Weighted cluster bounds for the site-dependent Hubbard model on a chain with triangles, four-rings and five sites per cell at n = 3/2

Spin-½ electrons move on an infinite one-dimensional lattice with sites A, B, C, D and E in each cell. Each cell's bonds, with the far end's cell offset in brackets, are of four types:
  α: A–C, A–D
  β: B–D, C–E, C–E(1), D–B(1)
  γ: B–E
  δ: C–D
Coordination numbers are 2 for A, 3 for B and E, and 4 for C and D.

  H = −Σ_bonds t T_ij + Σ_sites U d_i,

with T_ij = Σ_σ (c†_iσ c_jσ + h.c.), n_i = n_i↑ + n_i↓ and d_i = n_i↑ n_i↓. Here t = 1; U = 2 on A; U = −2 on B, C, D and E. There are n = 3/2 electrons per site, or 15/2 per cell, and e is the ground-state energy per site. How well do clusters of 2 to 8 sites, and stars, bound e from below?

Bounds are rounded outwards (lower ones down, upper ones up), and levels are rounded down unless marked “about”; a tiny safety margin can shift even round values. Unless stated otherwise, gaps and percentages come from the printed numbers.

Single bonds. Sharing each site's terms equally among its bonds writes H − μ Σ n_i, with μ = 2, as a sum of two-site operators h.
  α, 2 per cell (1 = A, 2 = C): h = −T_12 + d_1 − 0.5 d_2 − n_1 − 0.5 n_2. With N = 0 to 4 electrons the lowest levels are 0, −0.75 − 0.25√17 ≥ −1.7808, −3.3927, −2 − 0.5√5 ≥ −3.1181 and −2.5.
  β, 4 per cell (1 = B, 2 = D): h = −T_12 − (2/3) d_1 − 0.5 d_2 − (2/3) n_1 − 0.5 n_2. The levels are 0, −7/12 − (1/12)√145 ≥ −1.5868, −3.5, −7/3 − (1/6)√37 ≥ −3.3472 and −3.5.
  γ, 1 per cell (1 = B, 2 = E): h = −T_12 − (2/3)(d_1 + d_2) − (2/3)(n_1 + n_2). The levels are 0, −5/3, −5/3 − (1/3)√37 ≥ −3.6943, −11/3 and −4.
  δ, 1 per cell (1 = C, 2 = D): h = −T_12 − 0.5(d_1 + d_2) − 0.5(n_1 + n_2). The levels are 0, −1.5, −1.25 − 0.25√65 ≥ −3.2656, −3 and −3.
A cell has ⟨Σ n_i⟩ = 7.5, so e ≥ [2 × (−3.3927) + 4 × (−3.5) − 4 − 3.2656 + 2 × 7.5]/5 = −2.6102.

Stars. Give each site its own terms, with μ = 0.2, and half of each of its bonds. Its neighbours then enter through a single orbital 2, with hopping ½√(Σt²).
  A: Σt² = 2 × 1², so h = −√0.5 T_12 + 2 d_1 − 0.2 n_1, with lowest levels 0, −0.1 − 0.1√51 ≥ −0.8142, −1.3083, 0.7 − 0.1√131 ≥ −0.4446 and 1.6 for N = 0 to 4.
  B and E: Σt² = 3 × 1², so h = −√0.75 T_12 − 2 d_1 − 0.2 n_1, with lowest levels 0, −0.1 − 0.2√19 ≥ −0.9718, −3.0395, −2.7 and −2.4 for N = 0 to 4.
  C and D: Σt² = 4 × 1², so h = −T_12 − 2 d_1 − 0.2 n_1, with lowest levels 0, −0.1 − 0.1√101 ≥ −1.1050, −3.2298, −1.3 − 0.1√221 ≥ −2.7867 and −2.4 for N = 0 to 4.
So e ≥ [−1.3083 + 2 × (−3.0395) + 2 × (−3.2298) + 0.2 × 7.5]/5 ≥ −2.4694.

Upper bounds come from trial states. Uncorrelated sites, filled at random so as to minimize just the on-site terms, have energy −1.5. A BCS state (on-site pair amplitudes up to 0.05, local spins up to 0.15, a net spin of 0.03 per site) gives e ≤ −1.9678. Matrix-product states of bond dimension 16, 40 and 100 give e ≤ −1.9666, −1.9774 and −1.9807. A gap is the distance from a lower bound to −1.9807, relative to the energy −1.5 + 1.9807 = 0.4807 gained over the uncorrelated sites.

Anderson's clusters. Averaging a ground state over the lattice's symmetries keeps its energy and gives equivalent terms equal means. The equivalent sites are B ~ E and C ~ D. So if a cluster operator h has the same total coefficient, for each type of term, as one cell of H − μ Σ n_i, then 5e − 7.5μ = ⟨h⟩, which is at least the lowest level λ of h over all sectors of particle number and Sᶻ. Each bound has its own best μ, and a cluster's means refer to a mixture of the lowest states of h with the right density. Several clusters (I, II, …) may share h, and then their λ add. In equal sharing, each of them counts once for every symmetric copy that it has per cell. The table gives the lower bound on e when each total is shared equally, and when the shares are optimized. Sites are named by position, so B1 is site B of cell 1.
row | sites | shape | bonds | largest sector | equal weights | optimized | gap | seconds
(a) | A0 C0 D0; B0 C0 E0 | triangle; path | 2α 1δ; 1β 1γ | 9 | −2.3696 | −2.1499 | 35% | 0.1
(b) | A0 B0 C0 D0; B0 C0 D0 E0 | triangle, one dangling site; 4-ring | 2α 1β 1δ; 2β 1γ 1δ | 36 | −2.3148 | −2.1052 | 26% | 0.2
(c) | A0 B0 C0 D0; C0 B1 C1 E1 | triangle, one dangling site; star | 2α 1β 1δ; 2β 1γ | 36 | −2.3153 | −2.1197 | 29% | 0.2
(d) | A0 B0 C0 D0 E0 | triangle, 4-ring | 2α 2β 1γ 1δ | 100 | −2.0871 | −2.0871 | 22% | <0.1
(e) | A0 B0 C0 D0 E0 B1 | triangle, 4-ring, one dangling site | 2α 3β 1γ 1δ | 400 | −2.1158 | −2.0699 | 19% | 0.5
(f) | A0 B0 C0 D0 E0 B1 E1 | triangle, two 4-rings | 2α 4β 2γ 1δ | 1225 | −2.0552 | −2.0552 | 15% | 0.4
(g) | A0 C0 D0 A1 B1 C1 D1 E1 | two triangles, two 4-rings | 4α 4β 1γ 2δ | 4900 | −2.0504 | −2.0504 | 14% | 2
With equal weights (e) loses to some smaller cluster.

Number the sites as listed, from 1. Row (a) has bonds α 12 13, δ 23 in I and β 23, γ 13 in II. Its optimized weights, at μ = 1.43, round to
  h on I = −2(T_12 + T_13)/2 − T_23 + 2 d_1 − 0.59(d_2 + d_3)/2 − 1.43 n_1 − 1.65(n_2 + n_3)/2.
  h on II = −4 T_23 − T_13 + 0.83 d_1 − 4.83 d_3 − 3.41 d_2 − 1.16 n_1 − 1.7 n_3 − 1.21 n_2.
With 0, 1, 2, … electrons the lowest levels are about 0.00, −3.06, −5.926, −5.86, −5.926, −5.927, −4.75 on I; 0.00, −5.58, −13.55, −14.80, −15.546, −15.547, −15.550 on II. The proved minima give e ≥ [−5.9267 − 15.5501 + 1.43 × 7.5]/5 ≥ −2.1504. A separate certificate, not shown, has less rounded coefficients, and its own minima over all particle numbers give −2.1499.

Row (b) has bonds α 13 14, β 24, δ 34 in I and β 13 24, γ 14, δ 23 in II. Its optimized weights, at μ = 1.39, round to
  h on I = −0.93 T_13 − 1.07 T_14 − 1.22 T_24 − 1.32 T_34 + 2 d_1 + 0.38 d_2 − 1.49 d_3 − 2.93 d_4 − 1.39 n_1 − 1.26 n_2 − 0.2 n_3 − 0.5 n_4.
  h on II = −2.78(T_13 + T_24)/2 − T_14 + 0.32 T_23 − 4.38(d_1 + d_4)/2 + 0.42(d_2 + d_3)/2 − 1.52(n_1 + n_4)/2 − 2.08(n_2 + n_3)/2.
The levels are about 0.00, −3.23, −7.07, −8.51, −9.74, −9.790, −9.780, −9.791, −8.74 on I; 0.00, −2.72, −6.19, −8.56, −11.11, −11.161, −11.161, −11.141, −11.160 on II. The proved minima give e ≥ [−9.7914 − 11.1614 + 1.39 × 7.5]/5 ≥ −2.1056. A separate certificate with less rounded coefficients gives −2.1052.

Row (e) has bonds α 13 14, β 24 35 46, γ 25, δ 34. In its certificate, at μ = 1.28, h is the sum over rows of the coefficient times the average of the operators.
operators | equal share | mean at equal shares (uncertified) | optimized coefficient, rounded
T_ij on α bonds, total −2:
  T_13 | 1/2 | 0.33 | −0.97
  T_14 | 1/2 | 0.54 | −1.03
T_ij on β bonds, total −4:
  T_24 | 1/3 | 1.07 | −1.76
  T_35 | 1/3 | 0.63 | −1.6
  T_46 | 1/3 | 0.58 | −0.64
d_i on B and E, total −4:
  d_2 | 1/3 | 0.52 | −2.18
  d_5 | 1/3 | 0.63 | −1.84
  d_6 | 1/3 | 0.85 | 0.02
d_i on C and D, total −4:
  d_3 | 1/2 | 0.77 | −1.62
  d_4 | 1/2 | 0.57 | −2.38
n_i on B and E, total −2.56:
  n_2 | 1/3 | 1.39 | −0.99
  n_5 | 1/3 | 1.55 | −1.07
  n_6 | 1/3 | 1.84 | −0.5
n_i on C and D, total −2.56:
  n_3 | 1/2 | 1.75 | −1.17
  n_4 | 1/2 | 1.47 | −1.39
The terms that leave no choice add −T_25 − T_34 + 2 d_1 − 1.28 n_1.
The levels are about 0.00, −4.28, −9.13, −11.49, −14.52, −16.44, −18.70, −19.32, −19.909, −19.950, −19.89, −19.942, −18.80. The proved minimum gives e ≥ [−19.9499 + 1.28 × 7.5]/5 ≥ −2.0700. A separate certificate with less rounded coefficients gives −2.0699. Equal weights let ⟨T_24⟩ exceed ⟨T_46⟩ by 0.49, and the optimum brings both to about 0.77.

Reweighting (e) gains 0.0459, or 34% of its gap at equal weights. By the unrounded bounds of separate runs, reweighting only d_i gives 95% of that gain, only n_i gives 92% and only T_ij gives 57%. Reweighting all but d_i gives 93%, all but n_i gives 99% and all but T_ij gives 96%.

The gap 0.0892 of (e) splits among the terms of H by the difference of their uncertified means:
term | coefficient per site | mean in the bound | in the best trial state | part of the gap
T_ij on α bonds | −0.4 | 0.4103 | 0.7237 | −0.1254
T_ij on β bonds | −0.8 | 0.7703 | 0.5116 | 0.2070
T_ij on γ bonds | −0.2 | 0.6919 | 0.4335 | 0.0517
T_ij on δ bonds | −0.2 | 0.6580 | 0.2838 | 0.0748
d_i on A | 0.4 | 0.1106 | 0.0629 | −0.0191
d_i on B and E | −0.8 | 0.6914 | 0.7711 | −0.0638
d_i on C and D | −0.8 | 0.6383 | 0.6834 | −0.0361
These approximate parts add up to 0.0891.

Result: −2.0504 ≤ e ≤ −1.9807, a gap of 14%. The lower bound comes from row (g), by a separate certificate that is not shown. The best mean-field energy found, −1.9678, is too high by 0.0129 to 0.0826.